Delsarte–Yudin bounds for 48 pure states on ℂP³ with the frame potential (1 − r²)⁷

N = 48 pure states of a system with 4 levels act as classical particles. Unit vectors x and y have the distance r = √(1 − |⟨x,y⟩|²). The energy E sums (1 − r²)⁷ over all 1128 pairs, and E₀ is its minimum.

Bounds are rounded outwards (lower ones down, upper ones up). Gaps come from the printed bounds.

With t = |⟨x,y⟩|², a pair has f(t) = t⁷. The zonal polynomials of ℂP³ are P₁ = (4t − 1)/3, P₂ = (15t² − 10t + 1)/6, P₃ = (56t³ − 63t² + 18t − 1)/10, P₄ = (210t⁴ − 336t³ + 168t² − 28t + 1)/15, … By the addition theorem, each structure factor S_k = 1 + (1/24) Σ_pairs P_k(t) is a sum of squares. For h = Σ c_k P_k,
E = 1152 c₀ − 24 h(1) + Σ_pairs (f − h) + 24 Σ_(k≥1) c_k S_k,
so E₀ ≥ 1152 c₀ − 24 h(1) if h ≤ f and c₁, c₂, … ≥ 0.

Where should h touch f? The uniform moments are ⟨t^j⟩ = 1/4, 1/10, 1/20, 1/35, … If S₁ to S_m vanished, a particle's 47 partners would have Σ t^j = 48⟨t^j⟩ − 1 = 11, 19/5, 7/5, 13/35, … up to j = m. Rule m, the Gauss or Radau quadrature for these sums, puts w partners at each root t of a polynomial. As f's derivatives are nonnegative, its Hermite interpolant there is an h ≤ f. Each has c_k ≥ 0, and proves E₀ ≥ 24 Σ w f. The last column is the rule's own 1 + Σ w P_(m+1)(t), which no real configuration can make negative. All entries are calculated from the unrounded t and w.
m | polynomial | t (w) | f(t) | lower bound | S_(m+1)
1 | 47t − 11 | 0.234 (47) | 3.846×10⁻⁵ | 0.043 | −3.1
2 | t(55t − 19) | 0 (15.16), 0.345 (31.84) | 0, 0.0005871 | 0.448 | −0.49
3 | 60t² − 25t + 1 | 0.045 (19.81), 0.372 (27.19) | 3.634×10⁻¹⁰, 0.0009830 | 0.641 | 2.1
At m = 4, the rule has a root outside (0, 1). Rule 3 has S₅ = 1.0, S₆ = 0.36, S₇ = 1.5, S₈ = 0.96, S₉ = 0.94, and nothing negative up to k = 16, so by duality those degrees add nothing.

For an explicit h of degree 3, round the nodes to 0.05, 0.05, 0.35, 0.35 (doubled where h is tangent). Calculated unrounded and shown to 6 decimals (or to one digit where that would give 0), f's divided differences are
order 0: 8×10⁻¹⁰, 8×10⁻¹⁰, 0.000643, 0.000643
order 1: 1×10⁻⁷, 0.002145, 0.012868
order 2: 0.007148, 0.035744
order 3: 0.095319
h = 8×10⁻¹⁰ + (1×10⁻⁷)(t − 0.05) + 0.007148(t − 0.05)² + 0.095319(t − 0.05)²(t − 0.35)
= −0.000066 + 0.00286t − 0.035745t² + 0.095319t³
= 0.001841 + 0.01491 P₁ + 0.028595 P₂ + 0.017021 P₃.
Here f − h = (t − 0.05)²(t − 0.35)² f⁽⁴⁾(ξ)/24 ≥ 0, h(1) = 0.06237 and E₀ ≥ 0.62.

The best of 1000 numerical descents has, numerically, 30 kinds of site, with t from 0 to 0.491. Its verified energy gives 0.641 ≤ E₀ ≤ 0.790. Relative to the upper bound, the gap is 95% at degree 1, 43% at 2 and 19% at 3.

Of the remaining gap of 0.149, Σ (f − h) supplies 73.9% (all shares are uncertified, and from unrounded values). Here the trial's pairs are assigned to the relaxed optimum's nearest shell in t:
r | partners, relaxed | partners, trial | share of gap
0.793 | 27.2 | 27.21 | 58.0%
0.977 | 19.8 | 19.79 | 15.9%
The S_k supply 26.1%. Forbidding P_k at degree 3 adds the last column to the relative gap. A 0 means zero within the solvers' tolerance.
k | c_k | relaxed S_k | trial S_k | share of gap | loss
1 | 0.0177 | 0 | 0.00092 | 0.3% | 81%
2 | 0.0347 | 0 | 0.0082 | 4.6% | 76%
3 | 0.0209 | 0 | 0.063 | 21.2% | 24%

No slack term can exceed the gap, so a ground state has every r ≥ 0.46 (by interval bounds on the last f − h; the trial's least is 0.714) and S₁ ≤ 0.149/(24c₁) ≤ 0.36.